The best order of 6 unequal ions in a linear harmonic trap

6 classical particles move on the x axis: 4 of kind A (charge q = 1, trap energy 0.5x² − 0.1x), 1 of kind B (charge q = 2, trap energy x² − 0.4x) and 1 of kind C (charge q = 4, trap energy 2x² − 2x). A pair at distance r adds qq′/r. Find the order in the ground state, and enclose its energy E₀.

Bounds, including the cost of other orders, are rounded outwards (lower ones down, upper ones up), and the closest rival's energy down and its slack up. Percentages come from the printed bounds.

In a fixed order each pair energy is convex in x′ − x, so it lies above its tangent at trial positions, a constant force qq′/r². The particles then decouple. With G the net force on one from the others and the linear term, minimizing kx²/2 − Gx, where k = q, gives E ≥ E_trial − Σ (kx − G)²/(2k) for that whole order. Take AAAABC at −2.54, −1.73, −1.04, −0.39, 0.45, 1.9. For each later particle, a row gives the distance, the pair energy and the force on that particle.
A₁ | 0.81, 1.2346, 1.524 | 1.5, 0.6667, 0.444 | 2.15, 0.4651, 0.216 | 2.99, 0.6689, 0.224 | 4.44, 0.9009, 0.203
A₂ | 0.69, 1.4493, 2.1 | 1.34, 0.7463, 0.557 | 2.18, 0.9174, 0.421 | 3.63, 1.1019, 0.304
A₃ | 0.65, 1.5385, 2.367 | 1.49, 1.3423, 0.901 | 2.94, 1.3605, 0.463
A₄ | 0.84, 2.381, 2.834 | 2.29, 1.7467, 0.763
B₅ | 1.45, 5.5172, 3.805
particle | G | kx | slack
A₁ | −2.511 | −2.54 | 0.00042
A₂ | −1.758 | −1.73 | 0.00039
A₃ | −1.087 | −1.04 | 0.0011
A₄ | −0.357 | −0.39 | 0.00054
B₅ | 0.975 | 0.9 | 0.0014
C₆ | 7.538 | 7.6 | 0.00048
The rows' pair energies sum to 3.9362 + 4.2149 + 4.2413 + 4.1277 + 5.5172, and the trap adds 9.3516. The minimum for AAAABC is therefore in [31.3845, 31.3889].

trial for AAAABC | lower | upper | gap/E₀
equal spacing 0.9 from −2.85, matched to the equilibrium | 9 | 34 | 80%
equilibrium rounded to 0.1 | 30.76 | 31.43 | 2.1%
equilibrium rounded to 0.01 | 31.3845 | 31.3889 | 0.014%
equilibrium rounded to 0.001 | 31.388323 | 31.388413 | 0.00029%

The closest rival, AAABAC, taken at −2.52, −1.71, −1, −0.15, 0.7, 1.91, has the unbalanced forces 0.007, 0.051, −0.07, −0.007, 0.051, −0.041, so it can't go below its energy less its slack, 31.4121 − 0.0053 = 31.4068. Certifying all 30 orders at their equilibria, in interval arithmetic, took 0.04 s. The table has the lowest 14 and the highest two.
rank | order | spacings | E, at least
1 | AAAABC | 0.80, 0.69, 0.65, 0.84, 1.44 | 31.388407
2 | AAABAC | 0.81, 0.70, 0.85, 0.85, 1.20 | 31.4118
3 | AAABCA | 0.82, 0.71, 0.88, 1.41, 1.36 | 31.534
4 | AABAAC | 0.83, 0.91, 0.82, 0.66, 1.19 | 31.576
5 | AABACA | 0.83, 0.92, 0.86, 1.17, 1.35 | 31.631
6 | ABAAAC | 1.06, 0.84, 0.63, 0.65, 1.18 | 31.862
7 | ABAACA | 1.07, 0.86, 0.67, 1.16, 1.35 | 31.893
8 | AAAACB | 0.81, 0.70, 0.68, 1.16, 1.48 | 31.924
9 | AABCAA | 0.84, 0.95, 1.41, 1.17, 0.83 | 32.122
10 | ABACAA | 1.08, 0.90, 1.17, 1.17, 0.83 | 32.318
11 | BAAAAC | 0.90, 0.64, 0.62, 0.64, 1.17 | 32.318
12 | BAAACA | 0.91, 0.66, 0.66, 1.15, 1.35 | 32.337
13 | AAACBA | 0.83, 0.74, 1.20, 1.37, 1.05 | 32.40
14 | AAACAB | 0.83, 0.74, 1.19, 1.12, 0.96 | 32.51
29 | CBAAAA | 1.30, 0.78, 0.62, 0.66, 0.78 | 36.42
30 | CAAAAB | 1.04, 0.60, 0.60, 0.63, 0.90 | 36.48
The first equilibrium's energy is at most 31.388408. So 31.388407 ≤ E₀ ≤ 31.388408, and the ground state is AAAABC. Any other order costs at least 0.023 more, about 0.073% of E₀.